A lower bound from overlapping impurity models for a 12-site piece of the triangular lattice in the Hubbard model

The sites, with one orbital each, lie on a triangular grid:

           1
 2   3   4       5   6
   7       8   9      10
                11  12

The 13 nearest-neighbour bonds are 2–3–4, 5–6, 8–9, 11–12, 1–4, 2–7, 3–7, 4–8, 5–9, 6–10, 9–11 and 10–12. The Hamiltonian is H = −t Σ hᵢⱼ + U Σ nᵢ↑nᵢ↓, where hᵢⱼ = Σσ (c†ᵢσ cⱼσ + h.c.) hops along a bond. Here t = 1 and U = 6, so energies are in units of t.

We bound E₀, the lowest energy of this finite lattice model with 12 electrons, by writing H as small impurity models plus free electrons.

Bounds are rounded outwards (lower ones down, upper ones up). Gaps and their percentages come from the printed numbers.

The one-electron levels are −2.331, −2.083, −1.466, −1 (twice), 0, 0.630, 1 (twice), 1.212, 1.844 and 2.194, so 12 free electrons close a shell below a gap of 0.630. The best determinant found, with Sᶻ = 1, gives −3.897 and a Lanczos vector of spin 1 over 853,776 determinants gives E₀ ≤ −5.041. The difference, 1.144, serves as the correlation energy.

Let P be the spin-summed density matrix of free electrons at a temperature τ. For τ = 2, the best of seven tried for single sites, the chemical potential is 0.01 and the occupations, each rounded from its full value, are 1.53, 1.48, 1.35, 1.25 (×2), 1.00, 0.85, 0.76 (×2), 0.71, 0.57 and 0.50. In P, site i is tied to just one other orbital, its bath fᵢ ∝ Σ Pᵢⱼcⱼ over j ≠ i. Since 6n↑n↓ = 3(n − 1)² + 3(n − 1), we take from H, for each site, the two-orbital piece 3(nᵢ − 1)² − vΣσ(c†ᵢσfᵢσ + h.c.) + a(nᵢ − 1) + b(Σσ f†ᵢσfᵢσ − 1), with fᵢ normalized. What remains has no interaction, and the lowest energies of all the parts add up to a lower bound, although the fᵢ overlap. A piece's lowest energy is taken over all electron numbers. Below, fᵢ is row i of 100P, rounded and without its smallest entries, for the first of the equivalent sites; v, a and b are tuned; and the slack is the piece's mean in the symmetry-averaged trial state less its bound.

sites | fᵢ ∝ | v | a | b | energy ≥ | slack
1 | 24c₄ | 0.37 | −0.15 | −0.11 | −0.1727 | 0.078
2, 7 | 24c₇ + 23c₃ | 0.66 | 0.1 | −0.39 | −0.5107 | 0.103
3 | 23c₂ + 23c₄ + 23c₇ | 0.61 | 0.22 | −0.13 | −0.4376 | 0.232
4 | 24c₁ + 23c₃ + 23c₈ | 0.97 | 0.01 | 0 | −0.9523 | 0.209
5, 11 | 24c₆ + 23c₉ | 0.62 | −0.15 | 0 | −0.4470 | 0.125
6, 12 | 24c₅ + 24c₁₀ | 0.78 | −0.15 | 0 | −0.6652 | 0.140
8 | 23c₄ + 23c₉ | 0.6 | −0.15 | −0.01 | −0.4216 | 0.171
9 | 23c₅ + 23c₈ + 23c₁₁ | 0.99 | −0.15 | 0 | −0.9852 | 0.238
10 | 24c₆ + 24c₁₂ | 0.63 | −0.15 | 0 | −0.4598 | 0.117

The 12 pieces add up to at least −6.675. H's one-body matrix less theirs has eigenvalues e = 0.019, 0.146 (twice), 0.148, 0.149, 0.150 (twice), 0.151, 0.153, 0.154, 0.157 and 0.276, and the remainder is Σ e(n − 1) over those orbitals. With 12 electrons Σ e(n − 1) is at least −0.284, so E₀ ≥ −0.284 − 6.675 = −6.959. The 12 pieces' slacks add up to 1.781, which is 93% of the 1.918 between this and the upper bound. The pieces take so much hopping that the gap at the Fermi level shrinks from 0.630 to almost nothing in the remainder.

With P unrounded, τ sets how far the baths reach. A piece can also be a bond with its baths (orthogonalized to it and each other), any one-body terms and tuned shares of U. Each bound is found and verified in about 0.2 s for sites and 0.8 s for bonds, and gaps are shares of the correlation energy.

τ | neighbours' share of Σ Pᵢⱼ², i ≠ j | E₀ ≥ from 12 sites | gap | E₀ ≥ from 13 bonds | gap
0.1 | 86% | −8.280 | 283% | −6.516 | 129%
0.2 | 90% | −7.955 | 255% | −6.458 | 124%
0.3 | 93% | −7.734 | 235% | −6.381 | 117%
0.5 | 96% | −7.428 | 209% | −6.150 | 97%
0.7 | 98% | −7.224 | 191% | −5.914 | 76%
1 | 99% | −7.075 | 178% | −5.688 | 57%
2 | 99.9% | −6.979 | 169% | −5.669 | 55%

At τ = 2, the 15 connected triples with their baths (up to six orbitals, 32 s) give E₀ ≥ −5.313, a gap of 24%. Without baths, the bounds and gaps are −14.930 (864%) for sites, −11.384 (554%) for bonds, −6.874 (160%) for triples and −5.806 (67%) for connected sets of four. At best, −5.313 ≤ E₀ ≤ −5.041. At other U, the best of those temperatures give:

U | best determinant | E₀ ≤ | τ | E₀ ≥ from sites | gap | τ | E₀ ≥ from bonds | gap
0.5 | −14.2001 | −14.2468 | 0.1 | −14.3222 | 161% | 0.1 | −14.2703 | 50%
1 | −12.644 | −12.832 | 0.1 | −13.117 | 152% | 0.1 | −12.923 | 48%
2 | −9.596 | −10.302 | 0.5 | −11.348 | 148% | 0.7 | −10.707 | 57%
4 | −5.655 | −6.938 | 1 | −8.789 | 144% | 1 | −7.513 | 45%
8 | −2.956 | −3.912 | 2 | −5.731 | 190% | 2 | −4.391 | 50%